Temple and Schur bounds for Fe₄Mo as a sulfide-bridged cubane with a dangling site

Sites 1, 2, 3 are Fe²⁺ (s = 2); site 4 is Mo³⁺ (s = 3/2); site 5 is Fe³⁺ (s = 5/2). H = Σ J Sᵢ·Sⱼ over 7 bonds (model values, cm⁻¹):
J = 300 on 4–5
J = 200 on 2–3
J = 150 on 1–3
J = 100 on 1–2, 1–4, 2–4, 3–4
Bound E(S), the lowest energy of total spin S, and find the ground state's spin.

Bounds are rounded outwards (lower ones down, upper ones up), and the squared elements w and the terms of Schur's sum are rounded up. Errors and differences come from the printed numbers.

With S(…) summing spins, H is H₀ = 100 S₁·S₂ + 150 S(1,2)·S₃ + 100 S(1,2,3,5)·S₄ plus V = 50 S₂·S₃ + 200 S₄·S₅. If S(1,2), S(1,2,3) and S(1,2,3,5) have spins a, b and c, H₀ has Kambe's levels ε = −25 a(a+1) + 75 b(b+1) − 50 c(c+1) + 50 S(S+1) − 1237.5. Piece by piece,
  50 S₂·S₃ ≥ −50×2×(2 + 1) = −300
  200 S₄·S₅ ≥ −200×(3/2)×(5/2 + 1) = −1050
So V ≥ −300 − 1050 = −1350.

By Weyl, a sector's nth level is at least its nth ε − 1350; ρ is this bound for n = 2. Its first Kambe state has ⟨H⟩ = η ≥ E, where each bond of V adds J × projection factors × the dot product of the groups it joins. V's squared elements w to other states follow from 6j symbols, and only nonzero ones are listed. Temple gives E ≥ η − Σw/(ρ − η) if η < ρ. The Schur complement gives E ≥ L if L < ρ and Σ w/(ε − 1350 − L) ≤ η − L.

S = 3, 66 multiplets: (a, b, c) = (4, 2, 9/2) at ε = −1925, (3, 2, 9/2) at −1725, (3, 1, 7/2) at −1575, (2, 2, 9/2) at −1575, …
  η = −1925 + 50×(1/2)×(−10) + 200×(5/9)×(−33/4) = −9275/3, between −3091.667 and −3091.666, and ρ = −3075.
  To (3, 2, 9/2) at −1725: w = 50²×9/7 < 3214.3
  To (4, 2, 7/2) at −1475: w = 200²×25/18 < 55556
  Temple: E ≥ −3091.667 − 58770.3/16.666 ≥ −6618.1, worse than Weyl's −3275.
  Schur: L = −3243.5 works, as 3214.3/168.5 + 55556/418.5 ≤ 19.076 + 132.751 = 151.827 ≤ 151.833.

S = 2, 60 multiplets: (a, b, c) = (3, 1, 7/2) at ε = −1875, (4, 2, 7/2) at −1775, (2, 1, 7/2) at −1725, (1, 1, 7/2) at −1625, …
  η = −1875 + 50×(1/2)×(−8) + 200×(5/7)×(−27/4) = −21275/7, between −3039.29 and −3039.28, and ρ = −3125.
  To (2, 1, 7/2) at −1725: w = 50²×8/5 = 4000
  To (3, 1, 5/2) at −1525: w = 200²×40/49 < 32654
  Temple fails, as η ≥ ρ.
  Schur: L = −3182.7 works, as 4000/107.7 + 32654/307.7 ≤ 37.15 + 106.13 = 143.28 ≤ 143.41.

S = 1, 42 multiplets: (a, b, c) = (2, 0, 5/2) at ε = −1725, (3, 1, 5/2) at −1725, (4, 2, 5/2) at −1625, (2, 1, 5/2) at −1575, …
  η = −1725 + 50×(1/2)×(−6) + 200×(−21/4) = −2925. The lowest ε is degenerate, so Weyl's E ≥ −3075 stands.

Diagonalization certifies −3165.25 ≤ E(3) ≤ −3165.24. Errors from that upper end, relative to η − E ≈ −3091.666 + 3165.24 = 73.574, with Schur and Ritz keeping the lowest Kambe states exactly:
  Weyl: ≥ −3275 (149%)
  Temple: ≥ −6618.1 (4693%)
  1 state: ≥ −3243.5 (106%), ≤ −3091.666 (100%)
  2 states: ≥ −3236.7 (97.1%), ≤ −3102.0 (86%)
  4 states: ≥ −3236.4 (96.7%), ≤ −3102.6 (85%)
  7 states: ≥ −3179.0 (19%), ≤ −3156.9 (11%)
  9 states: ≥ −3179.0 (19%), ≤ −3156.9 (11%)
  17 states: ≥ −3166.3 (1.4%), ≤ −3164.62 (0.84%)
Second-order perturbation theory, −3091.666 − 3214.3/200 − 55556/450 ≈ −3231.2, is too low by 90% of η − E.

For other spins Weyl gives E(4) ≥ −2975 from (4, 3, 11/2), E(0) ≥ −2925 from (3, 1, 3/2), E(5) ≥ −2525 from (4, 4, 13/2), and no less for the rest. That leaves S = 2 and 3 open. With every sector diagonalized, E(3) ≤ −3165.24 and any other spin has E ≥ −3102.12, so 3 is lowest, by at least 63.12 cm⁻¹.